Closed-form bounds for a benzenoid C₃₄H₂₀ hydrocarbon of eight rings in the Hubbard model

The molecule is C₃₄H₂₀, with the SMILES c1ccc2cc3c(ccc4cc5c6ccccc6c6cc7ccccc7cc6c5cc43)cc2c1. Its 34 carbons, numbered in that order, have one π orbital each, and the 41 bonds are 1–2–…–31, 32–33–34, 1–34, 4–33, 6–31, 7–32, 10–31, 12–29, 13–18, 19–28 and 21–26. The Hamiltonian is H = −t Σ hᵢⱼ + U Σ nᵢ↑nᵢ↓, where hᵢⱼ = Σσ (c†ᵢσ cⱼσ + h.c.) hops along a bond. Here t = 1 and U = 2, so energies are in units of t.

We bracket E₀, the lowest energy of this finite lattice model with 34 π electrons, from the bond graph and its spectrum. Working figures are rounded, while bounds come from interval arithmetic.

Bounds are rounded outwards (lower ones down, upper ones up), and working figures to the nearest. Gaps and percentages come from the printed bounds.

The graph is bipartite, with the 17 atoms 1, 3, 5, 7, 9, 11, 13, 15, 17, 19, 21, 23, 25, 27, 29, 31 and 33 on one sublattice and 17 on the other, so by Lieb's theorem the ground state has spin 0. Its adjacency matrix A has no zero eigenvalues, and the eigenvalues are ±x, where y = x² solves y¹⁷ − 41y¹⁶ + 758y¹⁵ − … − 2025 = 0. So x = 2.5964, 2.4396, 2.2313, 2.1125, 1.8379, 1.7056, 1.4835, 1.4425, 1.3436, 1.2234, 1.1678, 1.0892, 1, 0.7803, 0.6124, 0.5323 and 0.4225. Dropping the repulsion gives E₀ ≥ −2Σx ≥ −48.042.

Langer and Mattis's bound splits H − 17 by spin, into two copies of Tσ + 0.5Σsᵢ(nᵢσ − ½), where Tσ is one spin's hopping and sᵢ = 2nᵢ,−σ − 1 = ±1 is conserved. With s the diagonal matrix of those signs, each is at least −½tr√(A² + 0.25 − 0.5(As + sA)). Changing sign on one sublattice reverses only the last term, so by concavity it can be dropped:
E₀ ≥ 17 − tr√(A² + 0.25) ≈ 17 − 2(2.6441 + 2.4903 + 2.2866 + 2.1709 + 1.9047 + 1.7774 + 1.5655 + 1.5267 + 1.4336 + 1.3216 + 1.2703 + 1.1985 + 1.1180 + 0.9268 + 0.7906 + 0.7303 + 0.6546) = −34.6210, and the certified bound is E₀ ≥ −34.621.

Counting closed walks avoids the eigenvalues. From tr A² = 82, Jensen's inequality gives E₀ ≥ 17 − 34√(41/17 + 0.25) ≥ −38.471. The graph has 41 bonds, 62 two-bond paths, 94 three-bond paths, 14 three-armed stars and eight 6-cycles, so tr A⁴ = 2×41 + 4×62 = 330 and tr A⁶ = 2×41 + 12×62 + 6×94 + 12×14 + 12×8 = 1654. The Gauss rule with these moments of y = x² has nodes at the roots of 562y² − 3647y + 3341, 1.10387 and 5.38545, with weights 23.61402 and 10.38598. It can only overestimate √(y + 0.25), whose fourth derivative is negative, so E₀ ≥ −35.132, which recovers 87% of the 3.850 that Jensen lost.

From above, the free determinant has double occupancy 1/4 on each atom, so E₀ ≤ 17 − 2Σx ≤ −31.041.

The free determinant Φ can also be mixed with Σ(nᵢ↑ − ½)(nᵢ↓ − ½)Φ. Φ's bond orders pᵢⱼ = (sign A)ᵢⱼ run from 0.417 on 12–13 to 0.783 on 8–9. Before rounding, they have Σp⁴ = 5.675 over all pairs and Σp³ = 8.826 over bonds. By Wick's theorem the new state has norm² v = (34 + 2×5.675)/16 = 2.834, and lies (48.042 + 2×8.826)/(4v) = 5.795 above Φ. This two-state mixture has about −31.042 + 2.8975 − √(2.8975² + 4v), and gives E₀ ≤ −32.586.

With the two-state mixture, −34.621 ≤ E₀ ≤ −32.586, a gap of 6.2% of that state's binding energy from separate atoms. Redoing the closed-form constructions at other U gives:

U | E₀ ≥ | ≤ free determinant | ≤ two-state mixture | gap to the best of these
0.25 | −45.978 | −45.916 | −45.946 | 0.070%
0.5 | −44.035 | −43.791 | −43.911 | 0.28%
1 | −40.496 | −39.541 | −39.994 | 1.3%
3 | −30.004 | −22.541 | −25.466 | 18%
4 | −26.320 | −14.041 | −18.475 | 42%